The vertical singlet–triplet gap of H₂CCl⁺, by partitioning

H₂CCl⁺ is planar (yz), with C–Cl in that order along the twofold axis z. It has C–H = 1.10 Å, C–Cl = 1.60 Å and ∠HCCl = 119°. Ĥ is the Coulomb Hamiltonian of 10 electrons (14 more are frozen) in 9 orbitals: 6a₁² 2b₂² 7a₁² 2b₁² 3b₂² of Hartree–Fock (RHF) in cc-pVDZ, and the 4 virtual combinations closest to the STO-3G space. Its rounded integrals define a finite-basis problem, not the continuum one. Energies are in mEh, with totals counted from E(RHF) = −498.176 Eh. The Fock levels are 6a₁ −1178 (44% on C), 2b₂ −970 (55% on C), 7a₁ −915 (56% on Cl), 2b₁ −796 (82% on Cl), 3b₂ −742 (86% on Cl), 3b₁ −189 (82% on C), 8a₁ 124 (49% on C), 9a₁ 272 (53% on H) and 4b₂ 330 (58% on H). Percentages are uncertified weights of orbitals on sets of like atoms and, below, of vectors in excitations i → a of the RHF determinant (only the largest are listed). The active orbitals are then relaxed to minimize the mean energy of the two states below (CASSCF), and keep their names.

Bound G = E(triplet) − E(singlet) between the lowest states of each spin in these orbitals (labels in C₂v), from growing sets of perturbatively selected configurations. Bounds are rounded outwards. Widths are taken from the printed bounds; other table entries, intermediate steps and diagnostics use unrounded values.

As an exception, the bounds on G come from the printed bounds on the two energies. The Ritz bound U is rounded up.

Each set starts from the heaviest configuration in its spin's lowest state, as found by an untimed diagonalization. The kept configurations give a Ritz bound U, with residual r. Replacing Ĥ's block among the others by anything smaller gives a lower bound, as a small Schur complement. Two choices are a flat floor q, and a scaled diagonal U + κ(D − U), with D each configuration's mean energy. The best q and κ are found from that whole block, and proved by Cholesky factorizations. For small r, the scaled bound is usually about U − e₂/κ, where e₂ = Σr²/(D − U) is the second-order correction.

The singlet (1408 ¹A₁ states) starts from RHF's occupations. Its largest second-order terms are 18.7 (7a₁ 2b₁ → 3b₁ 8a₁), 11.2 (2b₁² → 3b₁²) and 6.53 (7a₁² → 8a₁²). With a residual norm of 365.30 and q = 194, the flat bound is 98.99 − √(95.01² + 365.30²) ≈ −278.5.
kept | ms | U | ‖r‖ | q | flat bound | e₂ | κ | scaled bound | state that limits κ
1 | 2900 | 4.0 | 365 | 194 | −278.5 | 92.4 | 0.37 | −177.5 | 69% 2b₁ → 3b₁
6 | 2600 | −30.2 | 291 | 238 | −218.5 | 48.8 | 0.46 | −124.6 | 43% 3b₂² → 3b₁²
25 | 2300 | −61.5 | 185 | 332 | −147.4 | 17.2 | 0.48 | −97.9 | 54% 3b₂² → 3b₁²
92 | 2300 | −76.7 | 94.3 | 516 | −95.8 | 3.00 | 0.58 | −82.5 | 8.0% 2b₁ 3b₂² → 3b₁ 4b₂²
258 | 2200 | −79.1 | 49.8 | 1009 | −81.8 | 0.761 | 0.60 | −80.6 | 7.3% 7a₁ 2b₁² 3b₂² → 3b₁² 8a₁ 4b₂²
634 | 3800 | −79.927 | 14.3 | 1321 | −80.094 | 0.0494 | 0.63 | −80.013 | 8.1% 6a₁ 7a₁ 2b₁² 3b₂² → 3b₁² 9a₁² 4b₂²
With 258 kept, the scaled bound is 0.62 under the uncertified −79.979, and the flat one 1.8. Plain U − e₂ is no bound: with 6 kept it gives −79.0, above that −79.979.

The triplet (1892 ³A₂ states) starts from 3b₂ → 3b₁. Its largest second-order terms are 27.2 (2b₁ 3b₂ → 3b₁²), 24.8 (7a₁ 3b₂ → 3b₁ 8a₁) and 8.19 (7a₁ 2b₁ 3b₂ → 3b₁² 8a₁). With a residual norm of 398.30 and q = 232, the flat bound is 193.21 − √(38.79² + 398.30²) ≈ −207.0.
kept | ms | U | ‖r‖ | q | flat bound | e₂ | κ | scaled bound | state that limits κ
1 | 5700 | 154.5 | 398 | 232 | −207.0 | 148 | 0.29 | −101.3 | 76% 2b₂ → 3b₁
7 | 6000 | 112.5 | 314 | 736 | −23.3 | 59.5 | 0.50 | 2.7 | 24% 3b₂² → 3b₁ 4b₂
33 | 5600 | 83.6 | 242 | 740 | 1.2 | 28.6 | 0.55 | 32.5 | 26% 2b₁ 3b₂² → 3b₁² 4b₂
114 | 3500 | 60.7 | 139 | 741 | 25.8 | 7.76 | 0.57 | 45.7 | 27% 2b₁ 3b₂² → 3b₁² 4b₂
331 | 3600 | 54.2 | 67.0 | 743 | 46.3 | 1.42 | 0.62 | 51.7 | 6.2% 2b₁ → 4b₂
855 | 7700 | 52.79 | 18.2 | 774 | 52.23 | 0.0858 | 0.65 | 52.64 | 9.9% 7a₁ 2b₁ 3b₂² → 8a₁ 9a₁² 4b₂
With 331 kept, the scaled bound is 0.99 under the uncertified 52.690, and the flat one 6.4. Plain U − e₂ is no bound: with 7 kept it gives 53.0, above that 52.690. Ignoring the signs outside the kept 331, as Gershgorin's discs do, would cut κ from 0.62 to −0.21.

Factorizations show that no other symmetry of either spin in this space falls below its bound. Row by row, with the better lower bound, G lies in [−105.3, 332.0], [32.9, 237.1], [94.0, 181.5], [122.4, 143.2], [130.8, 134.8] and [132.567, 132.803]. The last is [3.6073, 3.6138] eV, with a width of 0.18% of the uncertified |G| = 132.7 mEh. In this space the singlet is lower, as row 2 is the first to show.

Varying C–Cl, with new orbitals and about 45% kept:
C–Cl | singlet | energy | triplet | energy | G
1.40 Å | ¹A₁, 95% RHF's occupations | [−28.703, −28.633] | ³A₂, 94% 3b₂ → 3b₁ | [116.90, 117.03] | [145.533, 145.733]
1.60 Å | ¹A₁, 93% RHF's occupations | [−80.013, −79.927] | ³A₂, 92% 3b₂ → 3b₁ | [52.64, 52.79] | [132.567, 132.803]
1.90 Å | ¹A₁, 87% RHF's occupations | [−44.093, −44.039] | ³A₂, 86% 3b₂ → 3b₁ | [55.755, 55.814] | [99.794, 99.907]
2.20 Å | ¹A₁, 78% RHF's occupations | [12.611, 12.655] | ³A₂, 73% 3b₂ → 3b₁ | [80.359, 80.380] | [67.704, 67.769]
2.60 Å | ¹A₁, 75% RHF's occupations | [64.434, 64.443] | ³B₂, 74% 3b₂ → 8a₁ | [97.750, 97.761] | [33.307, 33.327]

So G falls at each step from 1.40 Å to 2.60 Å.